The first heavy-hole miniband of a GaAs/AlGaAs superlattice with four layers in 9.6 nm

At zero in-plane momentum, a heavy hole's envelope u(z) has H = −(d/dz) p (d/dz) + V, with p = (38.1/m) meV nm² for a relative mass m. These model layers repeat without end:

layer | material | d (nm) | V (meV) | m
1 | Al0.4Ga0.6As | 0.8 | 200 | 0.39
2 | GaAs | 3 | 0 | 0.35
3 | Al0.4Ga0.6As | 0.8 | 200 | 0.39
4 | GaAs | 5 | 0 | 0.35

Enclose miniband 1 for all Bloch vectors, in meV.

All bounds are rounded outwards (lower ones down, upper ones up). Widths, gaps and percentages come from the printed bounds.

A free (Neumann) cut lets u jump, so it can only lower the levels. A hard (Dirichlet) one forces u = 0, and can only raise them. Neither leaves any dependence on the Bloch vector. Cutting all four interfaces leaves boxes with levels V + p(jπ/d)², from j = 0 if free and j = 1 if hard. Here p ≈ 97.69, 108.86, 97.69, 108.86 and pπ²/d² ≈ 1507, 119.4, 1507, 42.98. Rounded outwards, the free levels start 0, 0 and the hard ones 43, 120.

Cutting through the middles of layers 1 and 3 leaves two wells.

between layers | lowest free levels ≥ | lowest hard levels ≤
1 and 3 | 31.7 | 74.3
3 and 1 | 17.2, 73.6 | 31.9, 127.7

Sorted, these put miniband 1 in [17.2, 31.9] and miniband 2 above 31.7, which doesn't separate them.

Each level is certified by a count. A layer's solution with end values u and w gives ⟨H − E⟩ = a(u² + w²) − 2buw, where q = √(|E − V|/p), a = pq cot qd and b = pq/sin qd (hyperbolic if E < V). Adding these forms gives an exact Schur complement, a cyclic matrix in which neighbouring interfaces couple by −b (the last by +b if u is antiperiodic). So the levels below E number Σ ⌊qd/π⌋, over layers with E > V, plus that matrix's negative pivots (Wittrick–Williams).

By Floquet theory the bottom of miniband 1 is the first periodic level. At E = 20.3, with p and q unrounded in the later columns:

layer | E − V | q | qd | a | b
1 | −179.7 | 1.3563 | 1.085 | 166.65 | 101.08
2 | 20.3 | 0.4318 | 1.296 | 13.28 | 48.85
3 | −179.7 | 1.3563 | 1.085 | 166.65 | 101.08
4 | 20.3 | 0.4318 | 2.159 | −31.37 | 56.51

From the interface before layer 1, the diagonal is 135.28, 179.93, 179.93, 135.28 and the corner entry −56.51. These rounded entries have pivots 135, 104, 157, 1.6, of the same signs as the exact ones, so the count is 0 + 0 = 0 and the bottom is above 20.3.

The top of miniband 1 is the first antiperiodic level. At E = 23.9:

layer | E − V | q | qd | a | b
1 | −176.1 | 1.3426 | 1.074 | 165.82 | 101.45
2 | 23.9 | 0.4686 | 1.406 | 8.50 | 51.71
3 | −176.1 | 1.3426 | 1.074 | 165.82 | 101.45
4 | 23.9 | 0.4686 | 2.343 | −49.66 | 71.19

From the interface before layer 1, the diagonal is 116.16, 174.32, 174.32, 116.16 and the corner entry 71.19. These rounded entries have pivots 116, 85.7, 143, −1.1, of the same signs as the exact ones, so the count is 0 + 1 = 1 and the top is below 23.9.

Bisecting on the same count gives the levels for each choice of cut:

cut at | bottom ≥ | top ≤ | excess over the last row's width | time
every interface | 0 | 43 | 1139% | –
every barrier | 17.2 | 31.9 | 324% | 0.1 s
middle of layer 1 only | 19.29 | 26.26 | 101% | 58 ms on average
middle of layer 2 only | 20.38 | 23.85 | none to these digits | –
middle of layer 3 only | 19.29 | 26.26 | 101% | –
middle of layer 4 only | 20.3 | 43.2 | 560% | –
no cut | 20.38 | 23.85 | – | 54 ms

The free cut in layer 1 loses about 1.1 at the bottom. Adding γu² just after it and subtracting γu² just before it changes nothing in the uncut crystal, but makes the bound 20.06 at γ = −17, 20.38 at γ = −34 and 14.96 at γ = −69 meV nm. These γ are chosen from the uncut crystal's edge state, as about half, once and twice its p(du/dz)/u ≈ −34.4 there.

With no cut, the bottom is also at most 20.39 and the top at least 23.84, so the width lies in [3.45, 3.47]. Miniband 2 starts in [43.19, 43.20], so the gap above lies in [19.34, 19.36].